Three protons and three neutrons in the 0g9/2 shell with a Gaussian force: bounds on the lowest I = 4, T = 0 level

Three protons and three neutrons occupy one j = 9/2 orbit, a finite basis of 20 states, as in the simplest model of ⁸⁶Tc on a ⁸⁰Zr core. In MeV,
H = −2 n₀ − 1.31 n₁ − 0.77 n₂ − 0.57 n₃ − 0.41 n₄ − 0.42 n₅ − 0.29 n₆ − 0.45 n₇ − 0.21 n₈ − 0.92 n₉,
where n_J counts the pairs of angular momentum J = 0, …, 9 (isospin 1 for even J, 0 for odd). The pair energies come, scaled and rounded, from an attraction ∝ exp(−r²/μ²) that is the same in all partial waves, with μ = 0.5 in units of the oscillator length. Bound E, the lowest of the 19 levels with total spin I = 4 and isospin T = 0.

Bounds are rounded outwards (lower ones down, upper ones up), and the certificate's collected terms down. Gaps and percentages come from the printed numbers.

⟨H⟩ depends only on the mean n_J ≥ 0, so minimizing it under any conditions that every state obeys bounds E from below. There are 6·5/2 = 15 pairs, so E ≥ 15·(−2) = −30. Written as a sum over pairs, T² fixes Y = n₀ + n₂ + n₄ + n₆ + n₈ at T(T + 1)/2 + 3·6·4/8 = 9. Likewise I² fixes X = 2 n₁ + 6 n₂ + 12 n₃ + 20 n₄ + 30 n₅ + 42 n₆ + 56 n₇ + 72 n₈ + 90 n₉ at I(I + 1) + 6·4·j(j + 1) = 20 + 594 = 614. These sum rules give −21.69, at n₀ = 287/36, n₈ = 37/36 and n₉ = 6.

The square of the rank-k multipole operator (k = 2, …, 9) can't be negative. Recoupled into pairs, it is G_k = 6 + 2 Σ R_k(J) n_J ≥ 0, with R_k(J) = −10(−1)^J{9/2 9/2 J; 9/2 9/2 k} (a 6j symbol). The isovector one (k ≥ 1) is G′_k = 18 + 2 (Σ_(J even) − 3 Σ_(J odd)) R_k(J) n_J ≥ 0. The SO(5) quasi-spin Casimir gives n₀ = [(6 − v)(20 − v)/4 + t(t + 1)]/10 at seniority v and reduced isospin t. State counting allows (v, t) = (4, 1) and (6, 0), with n₀ = 1 and 0, so n₀ ≤ 1.

Of these 18 inequalities the minimum violates seven. Each step imposes the violated one that raises the bound most. Only the closest runners-up are named, and bounds come from the unrounded minima.
1. Imposing n₀ ≤ 1 gives E ≥ −13.46, at n₀ = 1, n₂ = 251/33, n₈ = 13/33 and n₉ = 6. In its place, G₅ (which was −9.9) would give −17.30, G₉ (which was −9.9) would give −17.30 and G₇ (which was −10) would give −17.85.
2. G′₁ = 18 − (198 n₀ − 570 n₁ + 174 n₂ − 450 n₃ + 118 n₄ − 234 n₅ + 30 n₆ + 78 n₇ − 90 n₈ + 486 n₉)/99 is −26.5 there. Imposing G′₁ ≥ 0 gives E ≥ −12.80, at n₀ = 1, n₁ ≈ 1.86, n₂ = 41/8, n₈ = 23/8 and n₉ ≈ 4.14. In its place, G₉ (which was −4.3) would give −12.97 and G′₃ (which was −0.26) would give −13.45.
3. G₃ = 6 − (6006 n₀ + 4550 n₁ + 2093 n₂ − 555 n₃ − 2429 n₄ − 2709 n₅ − 1120 n₆ + 1568 n₇ + 2940 n₈ − 1764 n₉)/3003 is −2.77 there. Imposing G₃ ≥ 0 gives E ≥ −12.40, at n₀ = 1, n₁ ≈ 1.86, n₂ ≈ 4.09, n₆ ≈ 2.27, n₈ ≈ 1.64 and n₉ ≈ 4.14.
4. G′₂ = 18 + (66 n₀ − 174 n₁ + 43 n₂ − 69 n₃ + n₄ + 57 n₅ − 32 n₆ + 96 n₇ − 12 n₈ − 108 n₉)/33 is −0.82 there. Imposing G′₂ ≥ 0 gives E ≥ −12.39, at n₀ = 1, n₁ ≈ 1.86, n₂ ≈ 3.89, n₄ ≈ 0.990, n₆ ≈ 1.00, n₈ ≈ 2.12 and n₉ ≈ 4.14.
Now all 18 hold. For a certificate, subtract the conditions with rounded multipliers, collect terms, and give all 15 pairs the lowest coefficient:
H ≥ H − 0.969 (1 − n₀) − 0.0606 G′₁ − 0.167 G₃ − 0.0217 G′₂ − 0.687 (Y − 9) − 0.0073 (X − 614)
≥ 7.2128 − 1.3062 n₀ − 1.3061 n₁ − 1.3062 n₂ − 0.9186 n₃ − 1.3066 n₄ − 0.9704 n₅ − 1.3065 n₆ − 0.7870 n₇ − 1.3064 n₈ − 1.3066 n₉
≥ 7.2128 − 15·1.3066 ≥ −12.39.
Leaving out one group at a time, the linear program falls to −13.83 without seniority, to −12.85 without the G′_k and to −12.80 without the odd-rank G_k, and can spare the even-rank G_k.

Trial states in this sector bound E from above. One of greatest G₂, with n_J ≈ 0.56, 0.54, 2.59, 1.48, 1.78, 0.58, 1.25, 1.03, 2.82, 2.37, gives E ≤ −9.23. The best I = 4, T = 0 vector in 746 determinants (0.2 s), with n_J ≈ 0.83, 0.84, 1.89, 0.96, 1.92, 0.50, 2.41, 1.13, 1.95, 2.57, gives E ≤ −9.74. The best vector's excess of 2.65 MeV over −12.39 comes from the certificate's terms (multiplier times value in the unrounded state), led by 0.167·3.85 for G₃ (24%), 0.5196·1.13 for n₇ (22%), 0.0606·8.63 for G′₁ (20%), 0.388·0.960 for n₃ (14%) and 0.0217·8.43 for G′₂ (7%).

For O of the form a†a†a† (T1) or a†a†a (T2), the three-body terms of O†O + OO† ≥ 0 cancel, which leaves 49 matrix conditions on the n_J, of size ≤ 10. Step 4 violates 17, above all T2 at rank 11/2 and isospin 1/2. That one implies 4 n₀ + 41 n₁ − 15 n₂ + 122 n₃ − 2 n₄ + 80 n₅ + 8 n₆ + 41 n₇ + 24 n₈ − 44 n₉ ≥ 0, where step 4 has −103, and this cut alone gives −11.84. With all 49, a minimum (uncertified) has n_J ≈ 1.00, 1.41, 3.25, 0.26, 1.60, 0.63, 0.46, 0.24, 2.69, 3.46.
conditions | E ≥ | gap | time
sum rules | −21.69 | 509% | <1 ms
linear program | −12.39 | 113% | 2 ms
+ T1 | −12.39 | 113% | 20 ms
+ T2 | −11.41 | 71% | 70 ms
Gaps to the upper bound are shares of the 2.35 MeV of binding below −7.39, the mean energy of all T = 0 states. So −11.41 ≤ E ≤ −9.74 MeV, with the lower bound from the T2 row, whose own certificate isn't printed.

Nearby spins have these numbers of levels, two lower bounds and upper bound.
I | levels | linear program | + T1, T2 | E ≤
1 | 13 | −13.29 | −12.34 | −10.86
2 | 10 | −12.49 | −11.52 | −9.95
3 | 24 | −13.22 | −12.26 | −10.58
4 | 19 | −12.39 | −11.41 | −9.74
5 | 28 | −13.09 | −12.12 | −10.42
6 | 24 | −12.23 | −11.23 | −9.80
7 | 30 | −12.90 | −11.90 | −10.55
8 | 22 | −12.01 | −10.99 | −10.26
The lowest T = 0 level lies at or below −10.86. Run on all 20 possible spins, listed or not, the linear program leaves I ≤ 14 for it, the least bound among the rest being −10.69 at I = 15. Adding T1 and T2 leaves I ≤ 9, the least bound among the rest being −10.69 at I = 15, where only the linear program was run.